A donor with 13 nuclei, in a field

An electron spin 1/2 has H = 90 Sᶻ + Σ A S·I (model values, MHz) with 1 × ⁷⁵As (I = 3/2, A = 50) and 12 × ²⁹Si (I = 1/2, A = 3). Bound the lowest energy E at M = Sᶻ + Σ Iᶻ = −5, 0 and 4.

Bounds are rounded outwards (lower ones down, upper ones up), and the pieces' minima and the coefficients in Hψ/ψ are rounded down. Gains and percentages come from the printed bounds.

A star of bonds has no sign problem, so by Perron–Frobenius each group's total spin K is maximal in the lowest state, K = (3/2, 6). Give each a piece A S·K + βSᶻ − μm, with m = Sᶻ + Kᶻ. These sum to H − μM if Σβ = 90 + μ, and then E ≥ μM + the sum of their minima. Their lower Breit–Rabi levels are −A/4 − μm − ½√(A²(K+½)² + 2Aβm + β²), or AK/2 ± β/2 − μm in the stretched states m = ±(K+½). With μ = 0, β = (90, 0) gives E ≥ −94.811 − 10.500 = −105.311 at every M.

Barta's bound is E ≥ min Hψ/ψ for any ψ > 0, with the off-diagonal elements made negative. View a group as 2K qubits with n up, and take ψ = Π zⁿ. To the diagonal energy, flip-flops add −Σ|A|z(2K − n)/2 with the electron up, and −Σ|A|n/(2z) with it down.

M = −5. The basis state Sᶻ = −1/2, Kᶻ = (3/2, −6) gives E ≤ −(90 + 50×3/2 − 3×6)/2 = −73.5. With μ = −12.9 the minima are:
  A = 50, β = 69.6, at m = 1: −12.5 + 12.9 − ½√(100² + 6960 + 69.6²) ≥ −73.432
  A = 3, β = 7.5, at m = −13/2 (stretched): 9 − 3.75 − 83.85 ≥ −78.600
So E ≥ −73.432 − 78.600 + 64.5 = −87.532. With z = (1.6, 0.038), Hψ/ψ is at least:
  electron up, Σn = 2: −122.184 + 65n₁ + 1.557n₂, least at (0, 2): −119.07
  electron down, Σn = 3: 1.5 − 40.625n₁ − 40.974n₂, least at (0, 3): −121.422
So E ≥ −121.422 by Barta. Diagonalizing 7 states certifies [−87.4744, −87.4743], with ⟨Kᶻ⟩ ≈ (1.39, −5.99).

M = 0. The basis state Sᶻ = −1/2, Kᶻ = (3/2, −1) gives E ≤ −(90 + 50×3/2 − 3×1)/2 = −81. With μ = −1.3 the minima are:
  A = 50, β = 62, at m = 1: −12.5 + 1.3 − ½√(100² + 6200 + 62²) ≥ −81.989
  A = 3, β = 26.7, at m = −1/2: −0.75 − 0.65 − ½√(19.5² − 80.1 + 26.7²) ≥ −17.315
So E ≥ −81.989 − 17.315 = −99.304. With z = (1.7, 1.7), Hψ/ψ is at least:
  electron up, Σn = 7: −159.6 + 67.5n₁ + 4.05n₂, least at (0, 7): −131.25
  electron down, Σn = 8: 1.5 − 39.706n₁ − 2.383n₂, least at (3, 5): −129.533
So E ≥ −131.25 by Barta. Diagonalizing 8 states certifies [−94.4598, −94.4597], with ⟨Kᶻ⟩ ≈ (1.39, −0.97).

M = 4. The basis state Sᶻ = −1/2, Kᶻ = (3/2, 3) gives E ≤ −(90 + 50×3/2 + 3×3)/2 = −87. With μ = −0.8 the minima are:
  A = 50, β = 73, at m = 1: −12.5 + 0.8 − ½√(100² + 7300 + 73²) ≥ −86.915
  A = 3, β = 16.2, at m = 5/2: −0.75 + 2 − ½√(19.5² + 243 + 16.2²) ≥ −13.631
So E ≥ −86.915 − 13.631 − 3.2 = −103.746. With z = (1.8, 5.5), Hψ/ψ is at least:
  electron up, Σn = 11: −235.5 + 70n₁ + 9.75n₂, least at (0, 11): −128.25
  electron down, Σn = 12: 1.5 − 38.889n₁ − 1.773n₂, least at (3, 9): −131.124
So E ≥ −131.124 by Barta. Diagonalizing 8 states certifies [−99.3432, −99.3431], with ⟨Kᶻ⟩ ≈ (1.41, 3.02).

Each bound's distance from the upper end of E's enclosure, relative to that end's gain below the basis state. The last two bounds optimize a log ψ that is quadratic in the n's:
M | gain | pieces | Barta | quadratic, lower | quadratic, upper
−5 | 13.9743 | 0.41% | 243% | −87.4749 (<0.01%) | −87.4742 (<0.01%)
0 | 13.4597 | 36% | 273% | −96.22 (13%) | −94.4519 (0.058%)
4 | 12.3431 | 36% | 257% | −100.72 (11%) | −99.3411 (0.016%)